Which operators carry a lower bound: 4 electrons in 5 orbitals of the cation C#C[CH+]C with its C3–H6 bond stretched to 1.25 Å

The cation C₄H₅⁺ (SMILES C#C[CH+]C, with its heavy atoms numbered from the left), with its C3–H6 bond stretched from 1.09 to 1.25 Å. Bond lengths in Å: C2–C3 1.37; C3–C4 1.43. We keep 4 electrons in 5 localized RHF/6-31G orbitals, and freeze the other 24. Filled in the mean field: 1 = σ(C3–C4), 2 = σ(C3–H6). Empty: 3 = π*(C2–C3), 4 = σ*(C3–H6), 5 = σ*(C3–C4).

Let a_p and b_p remove an up and a down electron from orbital p, and E_pq = a_p†a_q + b_p†b_q. Then H = Σ h_pq E_pq + ½ Σ (pq|rs) (E_pq E_rs − δ_qr E_ps) is defined by these rounded integrals, with h_pq = h_qp and (pq|rs) = (qp|rs) = (rs|pq). Any others are set to zero. That can drop small repulsion integrals, apart from their mean field, which we add to h. With that and the rounding, this H is only a model of the active space. Energies are in millihartree.
h11 = −2618, h22 = −2356, h33 = −1872, h44 = −1620, h55 = −1473, h12 = −124, h14 = −33, h15 = −194, h24 = −227, h25 = −39, h45 = −42
(11|11) = 728, (11|22) = 413, (11|33) = 488, (11|44) = 398, (11|55) = 652, (22|22) = 645, (22|33) = 457, (22|44) = 605, (22|55) = 398, (33|33) = 541, (33|44) = 431, (33|55) = 466, (44|44) = 624, (44|55) = 384, (55|55) = 641
(12|12) = 19, (13|13) = 34, (14|14) = 18, (15|15) = 149, (23|23) = 36, (24|24) = 160, (25|25) = 19, (34|34) = 23, (35|35) = 30, (45|45) = 18
(11|12) = 7, (11|14) = −8, (11|15) = 23, (11|24) = 111, (11|25) = 27, (22|12) = 25, (22|14) = 25, (22|15) = 93, (22|24) = 21, (22|25) = −2, (22|45) = 5, (33|12) = 13, (33|14) = 2, (33|15) = 101, (33|24) = 117, (33|25) = 2, (33|45) = −10, (44|12) = 17, (44|14) = 20, (44|15) = 90, (44|24) = −25, (44|25) = −5, (44|45) = 2, (55|12) = 2, (55|14) = −8, (55|15) = −9, (55|24) = 106, (55|25) = 21, (55|45) = −3
(12|14) = 17, (12|15) = 12, (12|24) = 9, (12|25) = 14, (12|45) = 14, (13|23) = 19, (13|34) = 14, (13|35) = 29, (14|15) = 4, (14|24) = −3, (14|25) = 12, (14|45) = 16, (15|24) = 43, (15|25) = −8, (15|45) = −8, (23|34) = 26, (23|35) = 15, (24|25) = 4, (24|45) = −9, (25|45) = 15, (34|35) = 11

E₀ is the lowest energy of this finite-basis H for 4 electrons with total spin 0. ⟨H⟩ is linear in the moments γ_pq = ⟨E_pq⟩ and Γ(pq|rs) = ⟨E_pq E_rs⟩ − δ_qr γ_ps, the spin-free one- and two-electron reduced density matrices (RDMs). As H is real, we can take the state to be real, with γ_pq = γ_qp and Γ(pq|rs) = Γ(rs|pq) = Γ(qp|sr). Minimizing ⟨H⟩ over all values of the moments that meet a chosen set of necessary conditions is a semidefinite program, and gives a lower bound (the variational 2-RDM method, or bootstrap).

Our operators are the excitations E_pq, the triplet excitations M_pq = √6 b_p†a_q, the singlet pairs S_pq = b_q a_p + b_p a_q, the triplet pairs T_pq = √6 a_q a_p, the hole pairs S† and T†, and c_p = √2 a_p and c†. The square roots only clear fractions. Averaging a state over all directions of its spin leaves γ and Γ unchanged, so we always do so, for trial states too. Then γ and Γ determine the averages of our operators' products. Normal ordering gives
⟨E_pq†E_rs⟩ = δ_pr γ_qs + Γ(qp|rs)
⟨M_pq†M_rs⟩ = 3δ_pr γ_qs − Γ(qp|rs) − 2Γ(qs|rp)
⟨S_pq†S_rs⟩ = Γ(pr|qs) + Γ(ps|qr)
⟨T_pq†T_rs⟩ = Γ(pr|qs) − Γ(ps|qr)
For holes, add 2δ_pq w_rs + 2δ_rs w_pq − δ_ps w_rq − δ_rq w_ps to each Γ(pq|rs), where w = δ − γ.

The N-representability conditions that we impose are:
- Sum rules, two for the number of electrons and one for the total spin: Σ γ_pp = 4, Σ_r Γ(pq|rr) = 3γ_pq and Σ_r Γ(pr|rq) = 0.
- Box bounds: 0 ≤ γ_pp ≤ 2, 0 ≤ Γ(pp|qq) ≤ 4, and any other γ is within ±1 and Γ within ±2.
- ⟨A†A⟩ ≥ 0 for each single operator A above.
- The square O†O has ⟨O†O⟩ ≥ 0 for every real combination O of the operators in a chosen basis, so that their moment matrix ⟨A†B⟩ is positive semidefinite. It has a block for each type of operator, and the constant 1 counts as type E. Complete blocks give the P (S, T), Q (S†, T†) and G (E, M) conditions.

This H is small enough to diagonalize, so we do that first. To make a trial state, we take the main kets of the exact lowest state, and optimize and round their amplitudes. This trial state, which we don't normalize, gives an upper bound. In its kets, pq creates the singlet pair a_p†b_q† + a_q†b_p†, and pp creates a_p†b_p†.
ψ = 200|11 22⟩ − 22|11 44⟩ − 14|22 55⟩ − 5|11 33⟩ − 4|22 33⟩ + 3|12 33⟩ + 2|12 45⟩ − 2|15 24⟩ + 2|44 55⟩ − |11 55⟩ − |12 44⟩ − |12 55⟩ − |22 44⟩
Its energy is U ≈ −6994.097, and its correlation energy, counted from its first ket, is 33. The orbitals hold 1.99, 1.97, 0.00, 0.03 and 0.01 electrons. By the gap we mean U minus the lower bound, and by a gain or loss a rise or fall of the lower bound. We also use E₀ to judge our progress and decide when to stop.

We start with all 111 operators in the basis. The bound is then −6995.748, and the gap is 1.651. Adding the T1 and T2 conditions as well, ⟨O†O + OO†⟩ ≥ 0 for every cubic O, would leave 0.248. The question is which of our operators the bound needs, if we let the gap grow to a limit of about 6.0. Choices are made before rounding, and ties or very near ties are broken arbitrarily. Gains, losses and computed bounds follow from the rounded gaps, so a very small gain or loss shows as zero. Moments, matrix entries, weights and other diagnostics are each rounded from unrounded values, so they can disagree in the last digits, or show as zero when small. Numbers are computed in floating point unless they are called proved. Proved bounds are rounded outwards, and the windows between them come from the printed numbers, as do percentages. By the minimizer we mean the optimal moments, taken near their analytic centre if they aren't unique.

Leaving aside the smallest blocks:
block | operators | gap without it | gap with no other block
E | 26 | 27.09 | 37.7
M | 25 | 3.30 | 36.3
S | 15 | 4.10 | 930
S† | 15 | 2.755 | 992
T | 10 | 2.020 | 5390
T† | 10 | 1.651 | 5390

The dual solution is a certificate: it writes ⟨H⟩ as the bound plus nonnegative terms, such as weighted squares. A term's slack is its value in ψ, so the slacks add up to the gap and show where the bound, or ψ, falls short. In a tight certificate, an operator's square can therefore have a large weight only if the operator nearly annihilates ψ. A certificate's split into squares isn't unique, so squares that we quote in different places can come from different splits.

These are some of the certificate's main squares:
weight | operator | slack
497 | E15 − 0.16 E55 − 0.15 E11 + 0.3 + … | 0.07
331 | E24 − 0.21 E44 − 0.2 E22 + 0.33 + … | 0.12
76 | S11† + 0.25 S12† + 0.21 S22† + 0.15 S24† + … | 0.05
73 | M15 − 0.2 M25 + 0.2 M24 − 0.13 M22 + … | 0.04
53 | S44 + 0.28 S45 − 0.27 S24 + 0.18 S15 + … | 0.02
44 | M24 + 0.37 M44 + 0.26 M22 − 0.16 M25 + … | 0.04
The sum E11 + E55 counts the electrons in σ(C3–C4) and σ*(C3–C4) together, and that number fluctuates much less than its parts: its variance is 0.0023 in ψ, against 0.021 for E55 alone.
The sum E22 + E44 counts the electrons in σ(C3–H6) and σ*(C3–H6) together, and that number fluctuates much less than its parts: its variance is 0.0032 in ψ, against 0.049 for E44 alone.
Since S11† puts an electron into the nearly full σ(C3–C4), it nearly annihilates ψ, and its square averages to only 0.021 there.

We first remove the whole of blocks T†, c and c†, which leaves a gap of 1.651. We then try removing each operator in turn, and drop E33, M12, M13, M21, M23, M31, M32, M33, M34, M35, M43, M45, M53, M54, S13, S23, S34, S35, S13†, S14†, S23†, S25†, S34†, S35†, T13, T23, T34, T35 and T45, which add little. That leaves a gap of 1.673. From here we remove one operator at a time. Removing an operator is like adding an infinite ε to its diagonal entry in the moment matrix. As ε grows, the bound falls at the rate Z, the operator's diagonal entry in the certificate's Gram matrix. But Z shrinks as other operators take over, at first over the range r = −Z/(dZ/dε). So Zr is a rough guide to the loss. It is usually too low, and far too low if the others can't take over fully. One extra solve gives Z and r for every operator, from the interior-point solver's Hessian on the central path at a barrier weight of gap/200. The first time, we try every removal by solving again. After that we try the four with the least Zr, five at random, and those that lost least when last tried. We take the one that loses least, and the tables show it with a random sample of the others that we tried.

Next we remove T12, which leaves a gap of 1.685.

With 61 operators left, the gap is 1.685. We try 10 removals, and show 6.
operator | Z | r | Zr | loss
E21 | 14 | 0.017 | 0.24 | 0.807
E22 | 25 | 0.0060 | 0.15 | 0.215
E53 | 25 | 0.0034 | 0.085 | 0.110
M41 | 0.0091 | 2.9 | 0.026 | 0.034
S25 | 2.5 | 0.010 | 0.025 | 0.079
S24† | 4.6 | 0.0051 | 0.023 | 0.098
We remove M41, which moves an electron from σ(C3–C4) to σ*(C3–H6) and flips its spin.

Next we remove these, with the gap after each: M52 → 1.757; E34 → 1.796.

With 58 operators left, the gap is 1.796. We try 11 removals, and show 8.
operator | Z | r | Zr | loss
E22 | 23 | 0.0064 | 0.15 | 0.220
E35 | 4.4 | 0.0052 | 0.023 | 0.023
E55 | 41 | 0.0034 | 0.14 | 0.241
M14 | 2.0 | 0.012 | 0.024 | 0.038
M44 | 78 | 0.0013 | 0.10 | 0.127
S12 | 0.39 | 1.9 | 0.74 | 1.016
S15† | 6.1 | 0.0052 | 0.032 | 0.067
S24† | 4.9 | 0.0050 | 0.025 | 0.123
We remove E35, which moves an electron from σ*(C3–C4) to π*(C2–C3).
The new minimizer has Γ(34|53) = −0.0019 (0.0000 in ψ; coefficient 22 in ⟨H⟩, counting every term with this moment) and Γ(35|53) = −0.0016 (0.0000 in ψ; coefficient 30 in ⟨H⟩). For A = E53, B = E43 and C = E35,
⟨A†A⟩ = γ33 + Γ(35|53) = 0.0025
⟨A†B⟩ = Γ(34|53) = −0.00187, ⟨B†B⟩ = γ33 + Γ(34|43) = 0.0028
⟨A†C⟩ = Γ(35|35) = 0.0034, ⟨B†C⟩ = Γ(34|35) = 0.0019, ⟨C†C⟩ = γ55 + Γ(35|53) = 0.0100
So O = A + 0.8B − 0.5C has ⟨O†O⟩ = −0.0011, against 0.0041 in ψ.

With 57 operators left, the gap is 1.819. We try 11 removals, and show 6.
operator | Z | r | Zr | loss
E22 | 24 | 0.0065 | 0.16 | 0.218
E52 | 0.056 | 1.4 | 0.078 | 0.129
M14 | 1.9 | 0.012 | 0.023 | 0.030
M25 | 1.7 | 0.013 | 0.022 | 0.032
S24† | 5.0 | 0.0049 | 0.025 | 0.128
T24 | 156 | 0.0038 | 0.59 | 0.359
We remove M14, which moves an electron from σ*(C3–H6) to σ(C3–C4) and flips its spin. That makes E22 matter more: its loss rises from 0.218 to 0.404.
The new minimizer has Γ(24|24) = −0.225 (−0.217 in ψ; coefficient 160 in ⟨H⟩) and Γ(14|24) = 0.018 (0.010 in ψ; coefficient −6 in ⟨H⟩). For A = M24, B = M14, C = M42 and D = M51,
⟨A†A⟩ = 3γ44 − 2Γ(22|44) − Γ(24|42) = 0.07888
⟨A†B⟩ = −2Γ(12|44) − Γ(14|42) = −0.00186, ⟨B†B⟩ = 3γ44 − 2Γ(11|44) − Γ(14|41) = 0.0103
⟨A†C⟩ = −3Γ(24|24) = 0.6750, ⟨B†C⟩ = −3Γ(14|24) = −0.0553, ⟨C†C⟩ = 3γ22 − 2Γ(22|44) − Γ(24|42) = 5.908
⟨A†D⟩ = −2Γ(14|25) − Γ(15|24) = 0.081, ⟨B†D⟩ = −3Γ(14|15) = 0.032, ⟨C†D⟩ = −2Γ(12|45) − Γ(15|42) = 0.01, ⟨D†D⟩ = 3γ11 − 2Γ(11|55) − Γ(15|51) = 5.96
So O = A − 0.4B − 0.12C − 0.01D has ⟨O†O⟩ = −0.0010, against 0.0013 in ψ.

With 56 operators left, the gap is 1.849. We try 9 removals, and show 6.
operator | Z | r | Zr | loss
E41 | 0.039 | 1.4 | 0.055 | 0.095
E53 | 6.5 | 0.0036 | 0.023 | 0.020
M25 | 1.7 | 0.014 | 0.024 | 0.041
S24 | 43 | 0.0028 | 0.12 | 3.41
S15† | 6.8 | 0.0057 | 0.039 | 0.076
S24† | 5.2 | 0.0050 | 0.026 | 0.130
We remove E53, which moves an electron from π*(C2–C3) to σ*(C3–C4).

With 55 operators left, the gap is 1.869. We try 12 removals, and show 5.
operator | Z | r | Zr | loss
E41 | 0.039 | 1.4 | 0.055 | 0.097
M22 | 70 | 0.0017 | 0.12 | 0.401
S14 | 0.83 | 0.034 | 0.028 | 2.52
S24† | 5.3 | 0.0052 | 0.028 | 0.145
T14 | 0.46 | 0.064 | 0.029 | 0.041
We remove T14, which takes a triplet pair from σ(C3–C4) and σ*(C3–H6).
The new minimizer has Γ(12|44) = 0.0043 (0.0023 in ψ; coefficient 34 in ⟨H⟩) and Γ(24|42) = 0.0009 (0.0005 in ψ; coefficient 160 in ⟨H⟩). For A = T24 and B = T14,
⟨A†A⟩ = Γ(22|44) − Γ(24|42) = 0.00016
⟨A†B⟩ = Γ(12|44) − Γ(14|42) = 0.0069, ⟨B†B⟩ = Γ(11|44) − Γ(14|41) = 0.075
So O = A − 0.1B has ⟨O†O⟩ = −0.00047, against 0.00094 in ψ.

With 54 operators left, the gap is 1.910. We try 11 removals, and show 6.
operator | Z | r | Zr | loss
E14 | 36 | 0.0034 | 0.12 | 0.515
E22 | 28 | 0.0083 | 0.23 | 0.470
E32 | 0.11 | 1.1 | 0.12 | 0.154
E43 | 5.3 | 0.0062 | 0.033 | 0.050
S12† | 8.0 | 0.0052 | 0.042 | 0.215
S24† | 5.4 | 0.0055 | 0.030 | 0.156
We remove E43, which moves an electron from π*(C2–C3) to σ*(C3–H6). That makes E11 matter more: its loss rises from 0.516 to 8.05.
The new minimizer has Γ(13|34) = −0.0044 (0.000 in ψ; coefficient 28 in ⟨H⟩), γ11 = 1.99, γ33 = 0.0042, Γ(13|13) = −0.049, Γ(13|31) = −0.0011, Γ(13|43) = 0.00 and Γ(34|43) = −0.0013. For O = E13 + 0.9 E43 + 0.02 E31,
⟨O†O⟩ = [γ33 + Γ(13|31)] + 0.81[γ33 + Γ(34|43)] + 0.0004[γ11 + Γ(13|31)] + 1.8Γ(13|34) + 0.04Γ(13|13) + 0.036Γ(13|43) = 0.0031 + 0.0023 + 0.0008 − 0.0079 − 0.0020 + 0.0000 = −0.0037, against 0.0028 in ψ.

With 53 operators left, the gap is 1.960. We try 12 removals, and show 5.
operator | Z | r | Zr | loss
E41 | 0.040 | 1.4 | 0.056 | 0.095
M25 | 2.3 | 0.016 | 0.037 | 0.146
S55 | 79 | 0.0025 | 0.20 | 52.2
S24† | 5.7 | 0.0075 | 0.043 | 0.196
T25 | 2.3 | 0.030 | 0.069 | 0.157
We remove E41, which moves an electron from σ(C3–C4) to σ*(C3–H6).

Next we remove S15†, which leaves a gap of 2.176.

With 51 operators left, the gap is 2.176. We try 11 removals, and show 6.
operator | Z | r | Zr | loss
E31 | 0.093 | 1.1 | 0.10 | 0.126
E32 | 0.11 | 1.1 | 0.12 | 0.163
M25 | 2.4 | 0.015 | 0.036 | 0.129
S11 | 0.59 | 0.58 | 0.34 | 1.31
S12† | 6.7 | 0.0053 | 0.036 | 0.128
S24† | 6.4 | 0.0075 | 0.048 | 0.188
We remove E31, which moves an electron from σ(C3–C4) to π*(C2–C3).
The new minimizer has Γ(13|32) = −0.0007 (0.0013 in ψ; coefficient 38 in ⟨H⟩) and Γ(13|23) = −0.041 (−0.029 in ψ; coefficient 38 in ⟨H⟩). For A = E13, B = E23, C = E31 and D = E32,
⟨A†A⟩ = γ33 + Γ(13|31) = 0.0032
⟨A†B⟩ = Γ(13|32) = −0.0007, ⟨B†B⟩ = γ33 + Γ(23|32) = 0.0034
⟨A†C⟩ = Γ(13|13) = −0.053, ⟨B†C⟩ = Γ(13|23) = −0.041, ⟨C†C⟩ = γ11 + Γ(13|31) = 1.98
⟨A†D⟩ = Γ(13|23) = −0.041, ⟨B†D⟩ = Γ(23|23) = −0.058, ⟨C†D⟩ = γ12 + Γ(13|32) = 0.00, ⟨D†D⟩ = γ22 + Γ(23|32) = 1.97
So O = A + B + 0.05C + 0.05D has ⟨O†O⟩ = −0.0042, against 0.00074 in ψ.

Next we remove S12†, which leaves a gap of 2.400.

With 49 operators left, the gap is 2.400. We try 11 removals, and show 6.
operator | Z | r | Zr | loss
E32 | 0.094 | 1.0 | 0.094 | 0.134
E52 | 0.050 | 1.5 | 0.075 | 0.120
S55 | 89 | 0.0040 | 0.36 | 52.1
S24† | 6.2 | 0.011 | 0.068 | 0.228
S55† | 0.44 | 1.2 | 0.53 | 0.81
T24 | 101 | 0.0031 | 0.31 | 0.247
We remove E52, which moves an electron from σ(C3–H6) to σ*(C3–C4).
The new minimizer has Γ(15|42) = 0.0120 (0.0106 in ψ; coefficient 86 in ⟨H⟩) and Γ(15|15) = −0.143 (−0.139 in ψ; coefficient 149 in ⟨H⟩). For A = E15, B = E24, C = E51 and D = E52,
⟨A†A⟩ = γ55 + Γ(15|51) = 0.012507
⟨A†B⟩ = Γ(15|42) = 0.01200, ⟨B†B⟩ = γ44 + Γ(24|42) = 0.0285
⟨A†C⟩ = Γ(15|15) = −0.14295, ⟨B†C⟩ = Γ(15|24) = −0.0648, ⟨C†C⟩ = γ11 + Γ(15|51) = 1.987
⟨A†D⟩ = Γ(15|25) = 0.0196, ⟨B†D⟩ = Γ(24|25) = −0.018, ⟨C†D⟩ = γ12 + Γ(15|52) = 0.004, ⟨D†D⟩ = γ22 + Γ(25|52) = 1.96
So O = A − 0.3B + 0.06C − 0.013D has ⟨O†O⟩ = −0.00012, against 0.00023 in ψ.

With 48 operators left, the gap is 2.520. We try 14 removals, and show 6.
operator | Z | r | Zr | loss
1 | 100 | 0.0014 | 0.14 | 0.299
E15 | 435 | 0.015 | 6.5 | 6.98
E32 | 0.10 | 1.0 | 0.10 | 0.133
M25 | 2.4 | 0.014 | 0.034 | 0.203
S44 | 85 | 0.0051 | 0.43 | 33.9
T25 | 3.8 | 0.033 | 0.13 | 0.269
We remove E32, which moves an electron from σ(C3–H6) to π*(C2–C3).
The new minimizer has Γ(13|32) = −0.0034 (0.001 in ψ; coefficient 38 in ⟨H⟩), γ22 = 1.97, γ33 = 0.0060, Γ(13|23) = −0.046, Γ(13|31) = −0.0027, Γ(23|23) = −0.067 and Γ(23|32) = −0.0025. For O = E23 + 0.9 E13 + 0.06 E32,
⟨O†O⟩ = [γ33 + Γ(23|32)] + 0.81[γ33 + Γ(13|31)] + 0.0036[γ22 + Γ(23|32)] + 1.8Γ(13|32) + 0.12Γ(23|23) + 0.108Γ(13|23) = 0.0035 + 0.0027 + 0.0071 − 0.0061 − 0.0080 − 0.0050 = −0.0058, against 0.0031 in ψ.

With 47 operators left, the gap is 2.653. We try 13 removals, and show 6.
operator | Z | r | Zr | loss
E45 | 34 | 0.024 | 0.82 | 1.37
M11 | 109 | 0.0036 | 0.39 | 0.52
M25 | 2.4 | 0.014 | 0.034 | 0.182
S15 | 40 | 0.0045 | 0.18 | 116.4
S22 | 1.5 | 0.44 | 0.66 | 3.13
S25 | 4.0 | 0.0065 | 0.026 | 60.0
We remove M25, which moves an electron from σ*(C3–C4) to σ(C3–H6) and flips its spin. That makes E22 matter more: its loss rises from 9.01 to 12.31.
The new minimizer has γ25 = −0.008 (0.000 in ψ; coefficient −78 in ⟨H⟩). For A = M22 and B = M25,
⟨A†A⟩ = 3γ22 − 3Γ(22|22) = 0.007
⟨A†B⟩ = 3γ25 − 3Γ(22|25) = −0.015, ⟨B†B⟩ = 3γ55 − 2Γ(22|55) − Γ(25|52) = 0.009
So O = A + 0.9B has ⟨O†O⟩ = −0.013, against 0.0078 in ψ.

Next we remove these, with the gap after each: the constant → 3.07; T15 → 3.31.

With 44 operators left, the gap is 3.31. We try 13 removals, and show 6.
operator | Z | r | Zr | loss
E44 | 50 | 0.027 | 1.4 | 2.74
E54 | 22 | 0.044 | 1.0 | 1.68
M22 | 80 | 0.0044 | 0.35 | 1.35
S25 | 12 | 0.011 | 0.13 | 60.6
S44† | 0.37 | 0.61 | 0.23 | 0.73
S45† | 0.056 | 2.6 | 0.15 | 0.26
We remove S45†, which puts a singlet pair into σ*(C3–H6) and σ*(C3–C4).
The new minimizer has Γ(14|15) = −0.06 (0.00 in ψ; coefficient 8 in ⟨H⟩). For A = S11†, B = S55†, C = S45† and D = S33†,
⟨A†A⟩ = 4 − 4γ11 + 2Γ(11|11) = 0.0255
⟨A†B⟩ = 2Γ(15|15) = −0.294, ⟨B†B⟩ = 4 − 4γ55 + 2Γ(55|55) = 3.97
⟨A†C⟩ = 2Γ(14|15) = −0.115, ⟨B†C⟩ = −2γ45 + 2Γ(45|55) = 0.01, ⟨C†C⟩ = 2 − γ44 − γ55 + Γ(44|55) + Γ(45|54) = 1.96
⟨A†D⟩ = 2Γ(13|13) = −0.108, ⟨B†D⟩ = 2Γ(35|35) = 0.01, ⟨C†D⟩ = 2Γ(34|35) = 0.01, ⟨D†D⟩ = 4 − 4γ33 + 2Γ(33|33) = 3.99
So O = A + 0.07B + 0.06C + 0.03D has ⟨O†O⟩ = −0.0057, against 0.0077 in ψ.

Next we remove these, with the gap after each: S24† → 3.82; S33† → 4.25; M55 → 4.72; T24 → 5.20; T25 → 5.20; M44 → 5.47.

Every removal that we try now would take the gap past our limit, so we stop. A check of all the removals shows that the cheapest, of S44†, would raise it to 6.04. We end with these 37 operators, for which the bound is −6999.57 and the gap is 5.47:
Block E: all but the constant, E31, E32, E33, E34, E35, E41, E43, E52 and E53
Block M: M11, M15, M22, M24, M42, M51
Block S: all but S13, S23, S34 and S35
Block S†: S11†, S22†, S44†, S55†

Losses don't add. Two operators that can stand in for each other lose more together than the sum, and two that need each other lose less. We try a random 40 of the 438 pairs that share an orbital or a block. These are the three that lose most relative to the sum, the two that lose least, and one more at random:
A | B | without A | without B | without both
E14 | E24 | 14.17 | 8.80 | 69.0
E14 | S44 | 14.17 | 51.8 | 173.5
E25 | S45 | 8.30 | 45.3 | 142.3
E51 | S14 | 7.67 | 56.6 | 64.4
M42 | S22† | 3.57 | 0.91 | 3.85
S33 | S44 | 699 | 51.8 | 704

The sum-of-squares certificate for the conditions that we chose, rounded to rational numbers and verified in exact arithmetic, proves E₀ ≥ −6999.57. These are some of its main squares:
weight | operator | slack
401 | E15 + 0.15 E24 − 0.09 E45 + 0.08 E51 + … | 0.3
220 | E24 − 0.14 E54 + 0.11 E42 − 0.09 E45 + … | 0.2
119 | S24 − 0.66 S44 + 0.24 S15 + 0.12 S25 + … | 0.2
106 | S55 − 0.61 S15 − 0.16 S14 + 0.1 S44 + … | 0.3
88 | M24 + 0.41 M22 + 0.24 M11 + 0.2 M15 + … | 0.1
65 | E22 − E11 + 0.84 E44 − 0.66 E55 + … | 1.2
To see why E15 and E51 go together, note that E15|22 55⟩ = E51|11 22⟩. These kets have amplitudes −14 and 200 in ψ, so they cancel in E15 + 0.07 E51. Its square averages to 0.0018 in ψ, against 0.012 for E15 alone.

With the trial state, we have proved −6999.57 ≤ E₀ ≤ −6994.09, a window of 5.48, or 17% of ψ's correlation energy. Our earlier diagonalization gave E₀ ≈ −6994.34, so the lower bound is off by 5.23 and the upper by 0.25.